Local energies of the spin-(½, 3/2) Heisenberg dimerized J₁–J₂ chain

Each cell n ∈ ℤ has spins aₙ and bₙ of lengths ½ and 3/2 (ħ = 1), and

H = Σₙ [aₙ·bₙ − bₙ·aₙ₊₁ + 1.5 (aₙ·aₙ₊₁ + bₙ·bₙ₊₁)].

Bound the ground-state energy per cell, e, by Barta's inequality with Jastrow functions.

Bounds are rounded outwards (lower ones down, upper ones and ⟨H⟩ up), but a fraction's decimal after ≈ is rounded to the nearest. Gaps come from the printed bounds.

Turning a₁, b₂, a₃, b₄, … by π about z leaves no positive off-diagonal element. The ground state is then nonnegative, so for any ψ > 0, e is an average of the local energy Hψ/ψ per cell over configurations, and at least its minimum. For spins of length s and z component m, put ψ = φ Π √binomial(2s, s + m). A step from m to m ± 1 then contributes s ∓ m in place of a square root. A pattern lists the sites in the order a₁, b₁, a₂, … and repeats. Single and double arrows are m = ±½ and ±3/2.

For φ = 1 the local energy is 3.75 on ↑⇑, −3.25 on ↑↑, −4.25 on ↑↓, 0.75 on ↑⇓, −11.25 on ↑⇑↑⇓, −9.25 on ↑↓↓⇑ and −14.25 on ↑⇓↓⇑, and a search of all patterns finds nothing lower than −14.25.

For φ = Πₙ u^((bᶻₙ)²), lowering aᶻₙ and raising bᶻₙ multiplies φ by u^(2bᶻₙ + 1); lowering bᶻₙ and raising aᶻₙ₊₁, by u^(−2bᶻₙ + 1); lowering aᶻₙ and raising aᶻₙ₊₁, by 1; lowering bᶻₙ and raising bᶻₙ₊₁, by u^(−2bᶻₙ + 2bᶻₙ₊₁ + 2) (with the values before the move).

pattern | local energy | at u = 4/3
↑⇑ | 3.75 | 3.7500
↑↑ | 0.75 − 4u² | −6.3611
↑↓ | −1.25 − 3u² | −6.5833
↑⇓ | 3.75 − 3u⁻² | 2.0625
↑↑↓↓ | −5 − 0.5u² − 0.75u⁴ | −8.2593
↑↓↓↑ | −6 − 0.5u² − 0.75u⁴ | −9.2593
↑⇓↓⇑ | −6 − 6.75u⁻⁴ − 1.5u⁻² | −8.9795

Each piece of the local energy depends on at most three consecutive spins, so a configuration is a path through overlapping words, and the lowest is a cycle. The table shows a few, including the lowest from a search of them all, the pattern ↑↓↓↑, so e ≥ −250/27 ≈ −9.2593.

For φ = Πₙ u^(2 aᶻₙbᶻₙ) v^((bᶻₙ)²) w^(2 bᶻₙaᶻₙ₊₁), lowering aᶻₙ and raising bᶻₙ multiplies φ by u^(−2bᶻₙ − 1) v^(2bᶻₙ + 1) w^(−2bᶻₙ₋₁ + 2aᶻₙ₊₁); lowering bᶻₙ and raising aᶻₙ₊₁, by u^(−2aᶻₙ + 2bᶻₙ₊₁) v^(−2bᶻₙ + 1) w^(2bᶻₙ − 1); lowering aᶻₙ and raising aᶻₙ₊₁, by u^(−2bᶻₙ + 2bᶻₙ₊₁) w^(−2bᶻₙ₋₁ + 2bᶻₙ); lowering bᶻₙ and raising bᶻₙ₊₁, by u^(−2aᶻₙ + 2aᶻₙ₊₁) v^(−2bᶻₙ + 2bᶻₙ₊₁ + 2) w^(−2aᶻₙ₊₁ + 2aᶻₙ₊₂).

pattern | local energy | at u = 11/10, v = 9/7, w = 16/13
↑⇑ | 3.75 | 3.7500
↑↑ | 0.75 − 0.5(u⁻²v² + v²w⁻²) − 3v² | −5.4379
↑↓ | 0.75 − w² − 3v² − u² | −6.9340
↑⇓ | 3.75 − 1.5(u²v⁻²w⁴ + u⁴v⁻²w²) | −0.7818
↑↑↓↓ | −0.25 − u⁻² − 3.75u⁻²w² − 0.5u⁻²v² − 0.75u²v⁴w⁻² | −8.0912
↑⇓↓⇑ | −5.25 − 6.75u²v⁻⁴w⁻² − 1.5u²v⁻²w⁻⁴ − 0.75u⁶w⁻⁶ | −8.0839
↑↓↓↑↓↓ | −19/12 − (1/6)(u⁻²v² + v²w⁻²) − 0.5(u⁻²v²w² + u²v²w⁻²) − 0.25(u⁻²v⁴ + v⁴w⁻²) − 1.25(w² + u²) | −8.10943

With words of five spins, the search finds no cycle below the pattern ↑↓↓↑↓↓, so e ≥ −8.1095.

For φ = Πₙ u^(2 aᶻₙbᶻₙ) v^(2 aᶻₙaᶻₙ₊₁) w^(2 bᶻₙbᶻₙ₊₁), lowering aᶻₙ and raising bᶻₙ multiplies φ by u^(−2bᶻₙ − 1) v^(−2aᶻₙ₋₁ − 2aᶻₙ₊₁) w^(2bᶻₙ₋₁ + 2bᶻₙ₊₁); lowering bᶻₙ and raising aᶻₙ₊₁, by u^(−2aᶻₙ + 2bᶻₙ₊₁) v^(2aᶻₙ + 2aᶻₙ₊₂) w^(−2bᶻₙ₋₁ − 2bᶻₙ₊₁); lowering aᶻₙ and raising aᶻₙ₊₁, by u^(−2bᶻₙ + 2bᶻₙ₊₁) v^(−2aᶻₙ₋₁ + 2aᶻₙ₊₂); lowering bᶻₙ and raising bᶻₙ₊₁, by u^(−2aᶻₙ + 2aᶻₙ₊₁) w^(−2bᶻₙ₋₁ + 2bᶻₙ − 2bᶻₙ₊₁ + 2bᶻₙ₊₂ − 2).

pattern | local energy | at u = 9/10, v = 11/13, w = 6/7
↑⇑ | 3.75 | 3.7500
↑↑ | 0.75 − 0.5(u⁻²v⁻²w² + v⁻²w²) − 3w⁻² | −4.4798
↑↓ | 0.75 − v⁻²w⁻² − 3w⁻² − u²v⁻²w⁻² | −6.7742
↑⇓ | 3.75 − 1.5(u²v⁻²w⁻⁶ + u⁴v⁻²w⁻⁶) | −3.9953
↑⇓↓⇑ | −5.25 − 6.75u²w¹⁰ − 1.5u²v²w⁶ − 0.75u⁶v² | −7.05072
↑⇑↓↓↓⇓↑↑ | 0.75 − 0.375u⁻⁴v⁻² − 2.25u⁻²w⁻² − 1.25u⁻² − 1.125w⁻² | −6.9036
↑↑↑↑↓↓↓↓ | −0.375(u⁻²v⁻² + u²w⁻²) − 1.5(u⁻²w⁻² + w⁻²) − u⁻² | −6.8569
↑↑↓↑↓↓↑↓ | −1.25 − 0.75(u⁻²w⁻² + u²w⁻²) − 0.25u⁻² − 0.375v⁻² − 1.875w⁻² | −6.7216

With words of seven spins, the search finds no cycle below the pattern ↑⇓↓⇑, so e ≥ −7.0508.

A matrix-product state of bond dimension 32 gives e ≤ −6.227. Each row below optimizes one factor for every product of z components of its type and of even degree. Distances count places in the order above. The factors printed above were simplified, so a row of the same type can do better. A gap is the distance to −6.227 as a fraction of |e| ≈ 6.227.

products | factors | e ≥ | gap | some lowest patterns | ⟨H⟩ in ψ | time
one site | 1 | −9.117 | 46% | ↑↓↓↑, ↑⇓↓⇑ | −4.540 | 0.01 s
pairs, distance ≤ 1 | 3 | −8.081 | 30% | ↑↑↓↓, ↑⇓↓⇑, ↑↓↓↑↓↓ | −3.772 | 0.03 s
pairs, distance ≤ 2 | 5 | −6.916 | 11% | ↑⇓↓⇑, ↑⇑↓↓↓⇓↑↑, ↑↑↑↑↓↓↓↓ | −5.980 | 0.06 s
pairs, distance ≤ 3 | 7 | −6.791 | 9.1% | ↑⇑↓⇓, ↑⇓↓⇑, ↑⇑↑⇑↓⇓↓⇓ | −6.017 | 0.3 s
degree ≤ 4, distance ≤ 2 | 13 | −6.727 | 8.0% | ↑⇑↓⇓, ↑↓↓↑, ↑⇓↓⇑ | −5.930 | 0.5 s
degree ≤ 4, distance ≤ 3 | 25 | −6.652 | 6.8% | ↑⇑↓⇓, ↑↓↓↑, ↑⇓↓⇑ | −5.988 | 4 s

So local energies and that state give −6.652 ≤ e ≤ −6.227. The lower bound comes from the optimized factors of the row “degree ≤ 4, distance ≤ 3”, by a separate certificate that is not printed. For comparison, locally translation-invariant density matrices on eight spins give e ≥ −6.486 (2 s), a gap of 0.259, which is 1.6 times narrower than the 0.425 of local energies. Altogether, with those density matrices, −6.486 ≤ e ≤ −6.227.